Certified correlations of the spin-(1, ½, 1) Heisenberg ladder with decorated rungs

Each cell n ∈ ℤ has spins aₙ, bₙ and cₙ of lengths 1, ½ and 1 (ħ = 1), and

H = Σₙ [aₙ·aₙ₊₁ + cₙ·cₙ₊₁ + 2 (aₙ·bₙ + bₙ·cₙ)].

Bound the mean of O = aₙ·aₙ₊₁, averaged over n, in every ground state, and then other correlations.

Bounds, including those on probabilities, are rounded outwards (lower ones down, upper ones up). Widths and probabilities come from the printed bounds.

The spectrum of O runs from −2 to 1. A matrix-product state of bond dimension χ = 48 has energy at most U = −5.2777 per cell. A ground state of H is a trial state for H + tΣₙO, so if that operator's energy is at least L(t), then t⟨O⟩ ≥ L(t) − U.

For t = −1, that operator is the sum of the translates of

K = c₁·c₂ + 2 a₂·b₂ + 2 b₂·c₂.

The cluster also holds a₃, which this operator leaves free but the sectors count. The lowest sectors of K begin at −4.6774 for total spin ½, −4.6774 for 3/2 and −3.935 for 5/2. The lowest is a root of λ⁴ + 7λ³ + 9λ² − 10λ − 6. So ⟨O⟩ ≤ (−4.678 + 5.2777)/(−1) ≤ −0.599.

Averaged over translations, any state's density matrix on the consecutive sites c₁, a₂, b₂, c₂, a₃, b₃, c₃, a₄ (written c₁…a₄) has equal marginals on its first and last five spins. Minimizing the energy over all such matrices, at round values of t picked with hindsight from the optimization below, gives:

t | L(t) | ⟨O⟩
−2 | −4.676 | ≤ −0.300
−1 | −4.272 | ≤ −1.005
−0.5 | −4.873 | ≤ −0.809
2 | −8.208 | ≥ −1.466
5 | −12.485 | ≥ −1.442
10 | −19.823 | ≥ −1.455

With t optimized for each side, and shown rounded, the interval closes as follows. Each row rests on separate certificates, which are not printed. At infinite t, H drops out, which leaves a bound on O alone, such as an end of its spectrum. Widths are fractions of the operator's spectral range.

best cluster tried of each length, by L(0) | L(0) | best t (lower, upper) | ⟨O⟩ | width | time
c₁…a₃ | −6.181 | ∞, −1.052 | −2 to −0.717 | 43% | 0.2 s
a₁…c₂ | −6.181 | ∞, −1.059 | −2 to −0.725 | 43% | 0.3 s
a₁…a₃ | −5.779 | 16.74, −1.064 | −1.491 to −0.761 | 24% | 0.5 s
c₁…a₄ | −5.512 | 4.28, −1.075 | −1.441 to −1.011 | 14% | 3 s

Without any U, c₁…a₄ allows −1.501 to 1; with U = −3.99999 (χ = 1), −1.501 to 0.133; with U = −4.71 (χ = 2), −1.499 to −0.495; with U = −5.122 (χ = 4), −1.469 to −0.868; with U = −5.242 (χ = 8), −1.449 to −0.978.

The same method bounds other means. The last two columns, from the density matrix that gives L(0) and from the trial state, are uncertified.

operator | spectral range | proved on c₁…a₄ | width | at L(0) | trial state
aₙ·aₙ₊₁ | 3 | −1.441 to −1.011 | 14% | −1.298 | −1.206
aₙ·bₙ | 1.5 | −0.918 to −0.441 | 32% | −0.729 | −0.717
cₙ·aₙ₊₁ | 3 | −1.321 to −0.286 | 35% | −0.927 | −0.825
(cₙ·aₙ₊₁)² | 3 | 1.395 to 2.431 | 35% | 1.931 | 1.841
aₙ·cₙ | 3 | 0.431 to 1 | 19% | 0.936 | 0.871
bₙ·aₙ₊₁ | 1.5 | 0.231 to 0.498 | 18% | 0.420 | 0.394
bₙ·bₙ₊₁ | 1 | −0.375 to −0.005 | 37% | −0.190 | −0.172
cₙ·aₙ₊₂ | 3 | 0.003 to 0.997 | 33% | 0.874 | 0.678
aₙ·cₙ₊₁ | 3 | −1.426 to −0.256 | 39% | −1.284 | −0.824

These averages over n have consequences. The spins aₙ and aₙ₊₁ are entangled for at least some n, as −1.011 < −1, the limit for separable states. The spins aₙ and bₙ add up to ½ with mean probability 62.7 to 94.6%.